A rational local energy for a three-term power-law potential in five dimensions

(a) A particle in five dimensions has H = −∇² + V with V = 2r² + r/4 − 2/r (ħ²/2m = 1). E₀ is its lowest energy with angular momentum ℓ = 2. Bound E₀ by Barta's inequality, with a polynomial factor in the positive function, and by a trial state.
(b) As in (a), with V = 4r² + r/4 − 2/r.
(c) As in (a), with V = 9r² + r/4 − 2/r.

Bounds are rounded outwards (lower ones down, upper ones up). Gaps and percentages come from the rounded numbers as printed.

(a) Writing ψ = r²Yf(r), with Y a spherical harmonic, makes f a radial function in 9 dimensions, with ∇²f = f″ + 8f′/r and weight r⁸.

If f > 0 and U = Hf/f, the energy of any gf is ∫f²(g′² + Ug²) with the same weight, so E₀ ≥ inf U.

Take f = φ = e^(−5r/2). Then
  f′/φ = −5/2
  ∇²f/φ = 25/4 − 20/r
  U = 2r² + r/4 − 25/4 + 18/r
  r(U − 21/2) = 2r³ + r²/4 − 67r/4 + 18 = (r − 5/3)²(2r + 599/192) + (243/64)(r − 127/81)² ≥ 0
so E₀ ≥ 21/2 = 10.5.

Take f = (1 − 2r + 9r²/5)φ with φ = e^(−4r). It is positive, as 9r²/5 − 2r + 1 = (r − 1)² + 4r²/5. Then
  f′/φ = −36r²/5 + 58r/5 − 6
  ∇²f/φ = 144r²/5 − 592r/5 + 642/5 − 48/r
  U = (18r⁴/5 − 71r³/20 − 273r²/10 + 2301r/20 − 622/5 + 46/r)/(1 − 2r + 9r²/5)
  r(9r² − 10r + 5)(U − 91/8) = 18r⁵ − 71r⁴/4 − 1911r³/8 + 689r² − 5431r/8 + 230 = (r − 7/4)²[18r(r − 1)² + (325/4)(r − 19/20)² + 3r/4 + 45/32] + (r − 125/128)² + 2823/16384 ≥ 0
so E₀ ≥ 91/8 = 11.375.

Upper bound. The mean energy of any trial state is at least E₀. The state f = e^(−a²r²/2) has ⟨rⁿ⁺²⟩/⟨rⁿ⟩ = (n + 9)/(2a²) and ⟨r⟩ = 128/(35√π·a), and kinetic energy 9a²/2. So ⟨H⟩ = 9a²/2 + 9/a² + 32/(35√π·a) − 64a/(35√π), which has a minimum near a = 1.23, and a = 31/25 gives E₀ ≤ 8649/1250 + 5625/961 + 160/(217√π) − 1984/(875√π) < 11.9093.

So 11.3750 ≤ E₀ ≤ 11.9093, a gap of 7.9% of the kinetic energy (6.80). Numerically (uncertified) E₀ ≈ 11.90480. On the same scale the lower bounds 10.5000 and 11.3750 miss it by 21% and 7.8%, and the upper by 0.066%.

(b) Take f = φ = e^(−23r/8). Then
  f′/φ = −23/8
  ∇²f/φ = 529/64 − 23/r
  U = 4r² + r/4 − 529/64 + 21/r
  r(U − 119/8) = 4r³ + r²/4 − 1481r/64 + 21 = (r − 7/5)²(4r + 69/20) + 8(r − 4/3)² + 61r/4800 + 71/4500 ≥ 0
so E₀ ≥ 119/8 = 14.875.

Take f = (1 − 5r/2 + 11r²/4)φ with φ = e^(−19r/4). It is positive, as 11r²/4 − 5r/2 + 1 = (11/4)(r − 5/11)² + 19/44. Then
  f′/φ = −209r²/16 + 139r/8 − 29/4
  ∇²f/φ = 3971r²/64 − 6821r/32 + 3053/16 − 58/r
  U = (11r⁴ − 149r³/16 − 3755r²/64 + 6653r/32 − 2973/16 + 56/r)/(1 − 5r/2 + 11r²/4)
  r(11r² − 10r + 4)(U − 129/8) = 44r⁵ − 149r⁴/4 − 6593r³/16 + 7943r²/8 − 3231r/4 + 224 = (r − 3/2)²[(r − 3/4)²(44r + 515/4) + 32(r − 935/1024)² + 4879/32768] + 21r/64 + 11/16 ≥ 0
so E₀ ≥ 129/8 = 16.125.

Upper bound. The state f = e^(−a²r²/2) has ⟨rⁿ⁺²⟩/⟨rⁿ⟩ = (n + 9)/(2a²) and ⟨r⟩ = 128/(35√π·a), and kinetic energy 9a²/2. So ⟨H⟩ = 9a²/2 + 18/a² + 32/(35√π·a) − 64a/(35√π), which has a minimum near a = 1.45, and a = 23/16 gives E₀ ≤ 4761/512 + 4608/529 + 512/(805√π) − 92/(35√π) < 16.8855.

So 16.1250 ≤ E₀ ≤ 16.8855, a gap of 8.0% of the kinetic energy (9.48). Numerically (uncertified) E₀ ≈ 16.87993. On the same scale the lower bounds 14.8750 and 16.1250 miss it by 21% and 8.0%, and the upper by 0.059%.

(c) Take f = φ = e^(−4r). Then
  f′/φ = −4
  ∇²f/φ = 16 − 32/r
  U = 9r² + r/4 − 16 + 30/r
  r(U − 133/6) = 9r³ + r²/4 − 229r/6 + 30 = (r − 7/6)²(9r + 77/4) + 2(r − 11/8)² + 5/288 ≥ 0
so E₀ ≥ 133/6 > 22.1666.

Take f = (1 − 3r + 9r²/2)φ with φ = e^(−11r/2). It is positive, as 9r²/2 − 3r + 1 = (9/2)(r − 1/3)² + 1/2. Then
  f′/φ = −99r²/4 + 51r/2 − 17/2
  ∇²f/φ = 1089r²/8 − 1551r/4 + 1105/4 − 68/r
  U = (81r⁴/2 − 207r³/8 − 1023r²/8 + 379r − 1081/4 + 66/r)/(1 − 3r + 9r²/2)
  r(9r² − 6r + 2)(U − 97/4) = 81r⁵ − 207r⁴/4 − 474r³ + 1807r²/2 − 589r + 132 = (r − 7/6)²[81r(r − 1/2)² + (873/4)(r − 379/582)² + 105/776] + 8(r − 643/768)² + 1919/8192 ≥ 0
so E₀ ≥ 97/4 = 24.25.

Upper bound. The state f = e^(−a²r²/2) has ⟨rⁿ⁺²⟩/⟨rⁿ⟩ = (n + 9)/(2a²) and ⟨r⟩ = 128/(35√π·a), and kinetic energy 9a²/2. So ⟨H⟩ = 9a²/2 + 81/(2a²) + 32/(35√π·a) − 64a/(35√π), which has a minimum near a = 1.77, and a = 7/4 gives E₀ ≤ 441/32 + 648/49 + 128/(245√π) − 16/(5√π) < 25.4951.

So 24.2500 ≤ E₀ ≤ 25.4951, a gap of 8.9% of the kinetic energy (14.0). Numerically (uncertified) E₀ ≈ 25.48827. On the same scale the lower bounds 22.1666 and 24.2500 miss it by 24% and 8.8%, and the upper by 0.049%.